Order of two Bloch levels at K in a hexagonal lattice with space group P6₃cm

A particle in the infinite continuum has H = −∇² + V, with

V = 0.1 C₁ − 0.1 C₂ − 0.05 C₃
C₁ = cos 2z
C₂ = [cos x + cos y + cos(x − y)] sin 2z
C₃ = [sin(2x − y) − sin(x − 2y) − sin(x + y)] cos z

The coordinates are the phases bᵢ·r of the cell's reciprocal basis, so ∇² = ∂x² + ∂x∂y + ∂y² + 0.25∂z², with energies in units of ħ²b₁²/2m. Reciprocal vectors G = (h, j, l) have integer entries, and |G|² = h² + hj + j² + 0.25l².

At Bloch vectors ±k, with k = (1/3, 1/3, 0), sector A is even under (x, y, z) → (−x, −x + y, z), and odd under (−x + y, y, z + π). Sector B is odd under (−x, −x + y, z) and (x, x − y, z + π). Bound their lowest levels, E_A and E_B, and Δ = E_B − E_A.

Bounds are rounded outwards (lower ones down, upper ones up), and each term in a sum's upper bound is rounded up. Percentages and bounds on Δ come from the printed numbers.

Term by term V ≥ −(0.1×1 + 0.1×3 + 0.05×3) = −0.55, and subdividing the cell proves V ≥ v = −0.317.

Sector A has symmetrized waves of kinetic energy 1/3, 7/12, 7/12, …, of which nine are needed.

function | kinetic energy t | mean square
f₁ = sin(2x/3 − y/3) − sin(x/3 − 2y/3) − sin(x/3 + y/3) | 1/3 | 3/2
f₂ = [sin(2x/3 − y/3) − sin(x/3 − 2y/3) − sin(x/3 + y/3)] sin 2z | 4/3 | 3/4
f₃ = [sin(2x/3 − y/3) − sin(x/3 − 2y/3) − sin(x/3 + y/3)] cos 2z | 4/3 | 3/4
f₄ = [cos(4x/3 − 2y/3) + cos(2x/3 − 4y/3) + cos(2x/3 + 2y/3)] cos z | 19/12 | 3/4
f₅ = [sin(4x/3 − 2y/3) − sin(2x/3 − 4y/3) − sin(2x/3 + 2y/3)] sin 2z | 7/3 | 3/4
f₆ = [cos(5x/3 − 4y/3) + cos(5x/3 − y/3) + cos(4x/3 − 5y/3) + cos(4x/3 + y/3) + cos(x/3 − 5y/3) + cos(x/3 + 4y/3)] cos z | 31/12 | 3/2
f₇ = [sin(5x/3 − 4y/3) + sin(5x/3 − y/3) − sin(4x/3 − 5y/3) − sin(4x/3 + y/3) − sin(x/3 − 5y/3) − sin(x/3 + 4y/3)] sin 2z | 10/3 | 3/2
f₈ = [cos(7x/3 − 5y/3) + cos(7x/3 − 2y/3) + cos(5x/3 − 7y/3) + cos(5x/3 + 2y/3) + cos(2x/3 − 7y/3) + cos(2x/3 + 5y/3)] cos z | 55/12 | 3/2
f₉ = [cos(8x/3 − 4y/3) + cos(4x/3 − 8y/3) + cos(4x/3 + 4y/3)] cos z | 67/12 | 3/4

C₁f₁ = f₃
C₂f₁ = f₂ − f₅ + (1/2) f₇
C₃f₁ = (1/2) f₄ − (1/2) f₆ + (1/2) f₈ − (1/2) f₉
Vf₁ = −0.1 f₂ + 0.1 f₃ − 0.025 f₄ + 0.1 f₅ + 0.025 f₆ − 0.05 f₇ − 0.025 f₈ + 0.025 f₉

So f₁ has energy θ = 1/3, and squared couplings (after normalization) w₂ = 0.1²/2 = 0.005, w₃ = 0.1²/2 = 0.005, w₄ = 0.025²/2 = 0.0003125, w₅ = 0.1²/2 = 0.005, w₆ = 0.025² = 0.000625, w₇ = 0.05² = 0.0025, w₈ = 0.025² = 0.000625 and w₉ = 0.025²/2 = 0.0003125. W = V − v is nonnegative with mean 0.317 in f₁, so Cauchy–Schwarz gives W ≥ |Wf₁⟩⟨Wf₁|/⟨f₁, Wf₁⟩ (Aronszajn). This rank-one term lifts the lowest level of −∇² + v from 49/3000 to at least E, for any E between that and the next level, 799/3000, at which Σ w/(t + v − E) ≤ 0.317²/(E − 49/3000) − 0.317. At E = 0.266 the left side is 0.01/(2251/3000) + 0.0003125/(3001/3000) + 0.005/(5251/3000) + 0.000625/(6001/3000) + 0.0025/(8251/3000) + 0.000625/(12001/3000) + 0.0003125/(15001/3000) ≤ 0.0134 + 0.0004 + 0.0029 + 0.0004 + 0.0010 + 0.0002 + 0.0001 = 0.0184 and the right is at least 0.0854, so E_A ≥ 0.266. V averages 0 in f₂, so f₁ + u f₂ has energy (1/3 − 0.1 u + (2/3) u²)/(1 + 0.5 u²), and u = 0.1 gives E_A ≤ 0.329.

Sector B starts at t = 1/3, 7/12, 7/12, …, of which twelve are needed.

function | t | mean square
g₁ = cos(2x/3 − y/3) − cos(x/3 + y/3) | 1/3 | 1
g₂ = cos(2x/3 − y/3) cos 2z − cos(x/3 + y/3) cos 2z | 4/3 | 1/2
g₃ = cos(2x/3 − y/3) sin 2z − cos(x/3 + y/3) sin 2z | 4/3 | 1/2
g₄ = sin(4x/3 − 2y/3) cos z + sin(2x/3 + 2y/3) cos z | 19/12 | 1/2
g₅ = cos(4x/3 − 2y/3) sin 2z − cos(2x/3 + 2y/3) sin 2z | 7/3 | 1/2
g₆ = sin(5x/3 − 4y/3) cos z + sin(x/3 + 4y/3) cos z | 31/12 | 1/2
g₇ = sin(4x/3 − 5y/3) cos z − sin(x/3 − 5y/3) cos z | 31/12 | 1/2
g₈ = cos(5x/3 − y/3) sin 2z − cos(4x/3 + y/3) sin 2z | 10/3 | 1/2
g₉ = cos(5x/3 − 4y/3) sin 2z − cos(x/3 + 4y/3) sin 2z | 10/3 | 1/2
g₁₀ = sin(7x/3 − 2y/3) cos z + sin(5x/3 + 2y/3) cos z | 55/12 | 1/2
g₁₁ = sin(5x/3 − 7y/3) cos z − sin(2x/3 − 7y/3) cos z | 55/12 | 1/2
g₁₂ = sin(8x/3 − 4y/3) cos z + sin(4x/3 + 4y/3) cos z | 67/12 | 1/2

C₁g₁ = g₂
C₂g₁ = −(1/2) g₃ − (1/2) g₅ + (1/2) g₈ + (1/2) g₉
C₃g₁ = (1/2) g₄ − (1/2) g₆ + (1/2) g₇ − (1/2) g₁₀ − (1/2) g₁₁ + (1/2) g₁₂
Vg₁ = 0.1 g₂ + 0.05 g₃ − 0.025 g₄ + 0.05 g₅ + 0.025 g₆ − 0.025 g₇ − 0.05 g₈ − 0.05 g₉ + 0.025 g₁₀ + 0.025 g₁₁ − 0.025 g₁₂

Here θ = 1/3, and w₂ = 0.1²/2 = 0.005, w₃ = 0.05²/2 = 0.00125, w₄ = 0.025²/2 = 0.0003125, w₅ = 0.05²/2 = 0.00125, w₆ = 0.025²/2 = 0.0003125, w₇ = 0.025²/2 = 0.0003125, w₈ = 0.05²/2 = 0.00125, w₉ = 0.05²/2 = 0.00125, w₁₀ = 0.025²/2 = 0.0003125, w₁₁ = 0.025²/2 = 0.0003125 and w₁₂ = 0.025²/2 = 0.0003125. Now W has mean 0.317, and E = 0.266 lies between 49/3000 and 799/3000. The sum is 0.00625/(2251/3000) + 0.0003125/(3001/3000) + 0.00125/(5251/3000) + 0.000625/(6001/3000) + 0.0025/(8251/3000) + 0.000625/(12001/3000) + 0.0003125/(15001/3000) ≤ 0.0084 + 0.0004 + 0.0008 + 0.0004 + 0.0010 + 0.0002 + 0.0001 = 0.0113, against 0.317²/(749/3000) − 0.317 ≥ 0.0854, so E_B ≥ 0.266. V averages 0 in g₂, so g₁ + u g₂ has energy (1/3 + 0.1 u + (2/3) u²)/(1 + 0.5 u²), and u = −0.1 gives E_B ≤ 0.329.

So far −0.063 ≤ Δ ≤ 0.063, which leaves the order open. Now let P project on a sector's n functions of least kinetic energy, listed above or not. Ritz's upper bound ignores the rest. Schur's lower bound keeps the couplings to them, but lowers V to −0.317 among them. Aronszajn's lowers W = V + 0.317 ≥ 0 to WP(PWP)⁻¹PW, and also bounds the second level, which Temple's inequality needs.

sector | n | Ritz (upper) | Schur | Aronszajn | Temple | (upper − best lower)/splitting | time
A | 1 | 0.334 | 0.266 | 0.266 | no bound | 1217% | 4 ms
A | 3 | 0.334 | 0.314 | 0.315 | 0.220 | 340% | 4 ms
A | 8 | 0.3232 | 0.3188 | 0.3189 | 0.2740 | 77% | 5 ms
A | 19 | 0.31966 | 0.31941 | 0.31942 | 0.31435 | 4.3% | 6 ms
A | 44 | 0.3194380 | 0.3194368 | 0.3194369 | 0.3193954 | 0.020% | 22 ms
A | 100 | 0.31943695 | 0.31943694 | 0.31943694 | 0.31943671 | 0.00018% | 26 ms
B | 1 | 0.334 | 0.266 | 0.266 | no bound | 1217% | 4 ms
B | 3 | 0.334 | 0.321 | 0.322 | 0.270 | 215% | 5 ms
B | 8 | 0.3270 | 0.3247 | 0.3247 | 0.3006 | 41% | 6 ms
B | 21 | 0.3261 | 0.3249 | 0.3249 | 0.3090 | 21% | 9 ms
B | 55 | 0.325082 | 0.325021 | 0.325021 | 0.323575 | 1.1% | 20 ms
B | 122 | 0.32502577 | 0.32502568 | 0.32502568 | 0.32502146 | 0.0016% | 72 ms

Hence 0.00558873 ≤ Δ ≤ 0.00558883, and A is lower. Among all the levels at this k (uncertified), E_A is band 1 and E_B is shared by bands 2 and 3.

First-order perturbation theory gives Δ = 0, missing the splitting. Second order gives 1/3 − 0.01/1 − 0.0003125/1.25 − 0.005/2 − 0.000625/2.25 − 0.0025/3 − 0.000625/4.25 − 0.0003125/5.25 ≈ 0.319266 for A, which is provably too low, by about 3.1% of |Δ|. For B it gives 1/3 − 0.00625/1 − 0.0003125/1.25 − 0.00125/2 − 0.000625/2.25 − 0.0025/3 − 0.000625/4.25 − 0.0003125/5.25 ≈ 0.324891, which is provably too low, by about 2.4% of |Δ|.

Against E_A ≈ 0.319437, at n = 8 the Ritz value, 0.323192, is 0.003755 too high and the Schur bound, 0.318837, is 0.000600 too low. The omitted part of the state has mean kinetic energy 2.6 and mean potential −0.01 (uncertified), where the bound assumes −0.317. Giving every omitted function the least of their kinetic energies, 7/3, makes the Schur bound 0.317920, which multiplies its error by 2.5. Using the floor −0.55 instead makes the Schur bound 0.318234, which multiplies its error by 2.0.